A sum of squares for two coupled anharmonic coordinates

(a) A particle in two dimensions has H = −∇² + V with V = x⁴/4 + x²y²/2 − xy/2 + y²/4 (ħ²/2m = 1). E₀ is its lowest energy. Enclose E₀ between a sum of squares and a Gaussian.
(b) As in (a), with V = x⁴/4 + x²y² − xy/2 + y²/4.
(c) As in (a), with V = x⁴/4 + 2x²y² − xy/2 + y²/4.

Bounds are rounded outwards (lower ones down, upper ones up). Gaps and percentages come from the rounded numbers as printed.

(a) For any real vector field W, H = ΣAᵢ†Aᵢ + U with Aᵢ = ∂ᵢ + Wᵢ and U = V + div W − |W|². So E₀ ≥ min U.

W = (x/2, y/2) has div W = 1 and |W|² = x²/4 + y²/4, so
  U = x⁴/4 + x²y²/2 − x²/4 − xy/2 + 1
    = (1/4)(x² − 1/2)² + (1/2)(xy − 1/2)² + 13/16
and E₀ ≥ 13/16 > 0.812.

W = (19x/30 − 2y/15, 7y/15 − 2x/15) has div W = 11/10 and |W|² = 377x²/900 − 22xy/75 + 53y²/225, so
  U = x⁴/4 + x²y²/2 − 377x²/900 − 31xy/150 + 13y²/900 + 11/10
    = (1/4)(x² − 377/450)² + (1/2)(xy − 31/150)² + 13y²/900 + 731573/810000
and E₀ ≥ 731573/810000 > 0.903.

Upper bound. Let ψ² be Gaussian with covariance C = [[α, κ], [κ, β]] and mean 0, so that its kinetic energy is tr C⁻¹/4. Here ⟨V⟩ = 3α²/4 + αβ/2 + κ² − κ/2 + β/4. With α = 1/2, β = 3/4 and κ = 0, E₀ ≤ (1/2 + 1/3) + (3/16 + 3/16 + 3/16) = 67/48 < 1.396.

So 0.903 ≤ E₀ ≤ 1.396, a gap of 36% of the zero-point energy (1.38). Numerically (uncertified) E₀ ≈ 1.3525. On the same scale the lower bounds 0.812 and 0.903 miss it by 39% and 33%, and the upper by 3.2%.

(b) W = (x/2, y/2) has div W = 1 and |W|² = x²/4 + y²/4, so
  U = x⁴/4 + x²y² − x²/4 − xy/2 + 1
    = (1/4)(x² − 1/2)² + (xy − 1/4)² + 7/8
and E₀ ≥ 7/8 = 0.875.

Upper bound. Here ⟨V⟩ = 3α²/4 + αβ + 2κ² − κ/2 + β/4. With α = 1/2, β = 1/2 and κ = 0, E₀ ≤ (1/2 + 1/2) + (3/16 + 1/4 + 1/8) = 25/16 < 1.563.

So 0.875 ≤ E₀ ≤ 1.563, a gap of 45% of the zero-point energy (1.52). Numerically (uncertified) E₀ ≈ 1.4984. On the same scale the lower bound misses it by 41%, and the upper by 4.3%.

(c) W = (x/2, y/2) has div W = 1 and |W|² = x²/4 + y²/4, so
  U = x⁴/4 + 2x²y² − x²/4 − xy/2 + 1
    = (1/4)(x² − 1/2)² + 2(xy − 1/8)² + 29/32
and E₀ ≥ 29/32 > 0.90.

Upper bound. Here ⟨V⟩ = 3α²/4 + 2αβ + 4κ² − κ/2 + β/4. With α = 2/5, β = 2/5 and κ = 0, E₀ ≤ (5/8 + 5/8) + (3/25 + 8/25 + 1/10) = 179/100 = 1.79.

So 0.90 ≤ E₀ ≤ 1.79, a gap of 52% of the zero-point energy (1.72). Numerically (uncertified) E₀ ≈ 1.709. On the same scale the lower bound misses it by 47%, and the upper by 4.7%.